An exciton in a polarizable monolayer

The Rytova–Keldysh attraction with screening length r₀ = 25 is v = ∫₀^∞ e^(−t) dt/√(r² + 625t²). In excitonic units the relative motion in the continuum plane has H = −½∇² + V, with V = −v. Enclose E, the lowest level with angular momentum m = 2.

Bounds are rounded outwards (lower ones down, upper ones up), and coefficients so as to lower each tangent and raise the parabola. Gaps and percentages come from the printed numbers.

On radial functions, with measure r dr, H = −½(d²/dr² + (1/r)d/dr) + 2/r² + V. Near 0, v ≈ 0.04 ln(28.07/r) + 0.0016r, and far out v ≈ 1/r − 625/r³. Since V ≥ −1/r, the Coulomb level with no nodes, n = 5/2, gives E ≥ −1²/(2·2.5²) = −2/25. V is convex in 1/r, so it lies above its tangent at r = 16, −0.015 − 0.4122/r. Hence E ≥ −0.015 − 0.4122²/(2·2.5²) ≥ −0.0286. V is concave in r², so it lies below the parabola −0.04855 + 0.00003351r² that touches at r = 19. Its frequency is ω = √0.00006702, so E ≤ −0.04855 + 3ω ≤ −0.02399.

The positive function ψ = r² (r + 9.9)^(1.881) exp(−0.227r) has
  Hψ/ψ = V − 0.0257645 + 0.0925/r + 0.901987/(r + 9.9) − 0.8285805/(r + 9.9)².
Interval arithmetic shows that this exceeds −0.0273 everywhere, so by Barta's theorem E does too.
Some values, each from the unrounded v:
r | r·v | V | tangent | parabola | Hψ/ψ
0.6 | 0.0929 | −0.155 | −0.702 | −0.0485 | 0.0520
2 | 0.217 | −0.109 | −0.221 | −0.0484 | −0.0182
5 | 0.379 | −0.0759 | −0.0974 | −0.0477 | −0.0264
9 | 0.513 | −0.0570 | −0.0608 | −0.0458 | −0.0270
10 | 0.538 | −0.0538 | −0.0562 | −0.0452 | −0.0271
20 | 0.705 | −0.0352 | −0.0356 | −0.0351 | −0.0271
30 | 0.793 | −0.0264 | −0.0287 | −0.0184 | −0.0270
50 | 0.881 | −0.0176 | −0.0232 | 0.0352 | −0.0267
90 | 0.947 | −0.0105 | −0.0196 | 0.223 | −0.0263

Temple's E ≥ ⟨H⟩ − variance/(ρ − ⟨H⟩) needs a floor ρ under all but one level of m = 2. The tangent at r = 23, with n = 7/2, gives −0.00965 − 0.5145²/(2·3.5²) ≥ −0.02046. That is used as ρ. The trial φ = r² (1 + 0.2r)exp(−0.2r) has Hφ = r² (0.12 − 0.004r)exp(−0.2r) + Vφ, so ⟨H⟩ ≈ 0.01200 − 0.03908 = −0.02708, the first term being kinetic, with variance 1.72e-7. Subtracting 1.72e-7/0.00662 gives E ≥ −0.02711.

Lehmann's and Ritz's bounds from r² (1 + αr)exp(−αr), with a geometric sequence of α chosen afresh in each row. The moments (uncertified) are Ritz's, and the variance is that of the mixture with the highest Temple bound. Gaps are relative to the binding at the best upper bound.
functions | first α | ratio | ⟨r⟩ | ⟨v⟩ | variance | lower | upper | gap/binding | seconds, given the α
1 | 0.2 | – | 18.9 | 0.0391 | 1.7e-7 | −0.027107 | −0.027080 | 0.0010 | 0.006
2 | 0.15 | 1.3 | 18.5 | 0.0395 | 5.0e-8 | −0.0270993 | −0.0270924 | 2.5e-4 | 0.007
3 | 0.17 | 1.2 | 18.4 | 0.0395 | 9.9e-9 | −0.0270955 | −0.0270939 | 5.9e-5 | 0.01
5 | 0.2 | 1.2 | 18.4 | 0.0396 | 2.8e-9 | −0.02709444 | −0.02709412 | 1.2e-5 | 0.01
8 | 0.1 | 1.3 | 18.4 | 0.0396 | 5.8e-11 | −0.0270941715 | −0.0270941630 | 3.1e-7 | 0.02

So −0.0270941715 ≤ E ≤ −0.0270941630. Half of the variance comes from r < 30 with one function, and from r < 27 with 8. Relative to the binding energy, the earlier lower bounds fall short of the best upper one by 195% (Coulomb), 5.6% (tangent) and 0.76% (Barta). With reduced mass 0.2 and mean permittivity 1, the units are 0.265 nm and 5440 meV, and the binding is about 147 meV.

Varying r₀:
r₀ | tangent | parabola | lower | upper
8.75 | −0.04721 | −0.0374 | −0.044644 | −0.044643
17.5 | −0.03447 | −0.0284 | −0.032611 | −0.032610
25 | −0.0286 | −0.02399 | −0.027095 | −0.027094
35 | −0.02366 | −0.02014 | −0.022455 | −0.022454
70 | −0.01547 | −0.01348 | −0.014731 | −0.014730